An electron in a layer with a Coulomb-like wall potential and an electric field: Temple and Lehmann bounds

In effective atomic units, H = −½ d²/dz² − 1/z + 0.1z acts in the 1D continuum region 0 < z < 4, with ψ = 0 on both walls. The electric force is 0.1, towards the left wall. Enclose E, the second level.

Bounds, including intermediate ones, are rounded outwards (lower ones down, upper ones up). Gaps and percentages come from the printed numbers.

If E < ρ ≤ E₃, the third level, then (H − E)(H − ρ) ≥ 0. That gives Temple's E ≥ ⟨H⟩ − variance/(ρ − ⟨H⟩) whenever ⟨H⟩ < ρ. The term 0.1z is at least 0. Removing the wall at z = 4 lowers every level, to the Coulomb level n = 3, so E₃ ≥ −1²/(2·3²) ≥ −0.05556. A share 0.42 of the kinetic energy holds −1/z above its level n = 1, −0.5/0.42. The other 0.58 sees the empty cavity, whose third level exceeds 2.775, so E₃ ≥ 0.58·2.775 − 0.5/0.42 ≥ 0.4190. The tangent 1/z ≤ (1/8)/z² + 2 turns the empty cavity's Bessel order 1/2 into 0. That function's third positive zero exceeds 8.653, so E₃ ≥ 8.653²/32 − 2 ≥ 0.3398. For a higher floor, a polynomial with two nodes whose local energy Hψ/ψ is proved to exceed 2.08 shows that E₃ does too. Rounding down, take ρ = 2.

Put z = 4x and write ψ = f(x). On 0 < x < 1,
  Hf = [−5x f″ − (40 − 64x²)f]/(160x).
The measure is dx, and f needs f(0) = 0 and f(1) = 0. The first three basis functions are
  f₁ = x − x²,  Hf₁ = −3/16 + (1/4)x + (2/5)x² − (2/5)x³
  f₂ = x² − x³,  Hf₂ = −1/16 − (1/16)x + (1/4)x² + (2/5)x³ − (2/5)x⁴
  f₃ = x³ − x⁴,  Hf₃ = −(3/16)x + (1/8)x² + (1/4)x³ + (2/5)x⁴ − (2/5)x⁵
i, j | ⟨fᵢ, fⱼ⟩ | ⟨fᵢ, Hfⱼ⟩ | ⟨Hfᵢ, Hfⱼ⟩
1, 1 | 1/30 | −3/800 | 1823/224000
1, 2 | 1/60 | 23/33600 | 1369/268800
2, 2 | 1/105 | 1/420 | 1861/403200
1, 3 | 1/105 | 3/2240 | 2861/806400
2, 3 | 1/168 | 47/20160 | 317/72000
3, 3 | 1/252 | 29/12600 | 27917/5544000

The 2×2 secular equation 44800ε² − 23520ε − 10609 = 0 has roots −0.29041 and 0.81542 (rounded up), so E ≤ 0.81542. Lehmann's vector, which maximizes the Temple bound, is near
  f = 2f₁ − 5f₂ = 2x − 7x² + 5x³,
  Hf = −1/16 + (13/16)x − (9/20)x² − (14/5)x³ + 2x⁴,
with ⟨H⟩ = 259/320 ≈ 0.809 and variance 0.5546. Subtracting 0.5546/1.191 ≈ 0.466 gives E ≥ 0.343.
The 3×3 secular equation 192000ε³ − 535200ε² + 96680ε + 106041 = 0 has roots −0.34705, 0.63725 and 2.4974 (rounded up), so E ≤ 0.63725. Lehmann's vector is near
  f = 9f₁ − 31f₂ + 18f₃ = 9x − 40x² + 49x³ − 18x⁴,
  Hf = 1/4 + (13/16)x − (19/10)x² − (23/2)x³ + (98/5)x⁴ − (36/5)x⁵,
with ⟨H⟩ = 757/1180 ≈ 0.6415 and variance 0.01700. Subtracting 0.01700/1.359 ≈ 0.0125 gives E ≥ 0.6290.

More polynomials close the gap, which is given relative to Δ = E₃ − E ≈ 1.45:
functions | Ritz upper | Temple with Ritz's vector | Lehmann lower | gap/Δ | seconds
2 | 0.82 | 0.31 | 0.35 | 0.32 | 0.003
3 | 0.6373 | 0.6166 | 0.6297 | 0.0052 | 0.003
4 | 0.6371 | 0.6174 | 0.6335 | 0.0025 | 0.004
5 | 0.63552 | 0.63412 | 0.63525 | 1.9e-4 | 0.006
7 | 0.6354493 | 0.6354426 | 0.6354468 | 1.7e-6 | 0.009
9 | 0.63544912930 | 0.63544912719 | 0.63544912861 | 4.8e-10 | 0.01

The lower bound that each floor gives, with three functions:
floor | ρ | Lehmann
free atom | −0.05556 | no bound
shared kinetic energy | 0.419 | no bound
inverse-square tangent | 0.3398 | no bound
local energy | 2.08 | 0.63046
At ρ = 2, raising the lower bound from 0.6297 to 0.63544912861 closes 76% of the 3-function gap.

Local-energy bounds on the same level with ∂ψ/∂z = −σψ at z = 4:
σ | lower | upper
0 | 0.2438 | 0.2439
0.2 | 0.2992 | 0.2993
2 | 0.5019 | 0.5020
∞ (ψ = 0) | 0.6354 | 0.6355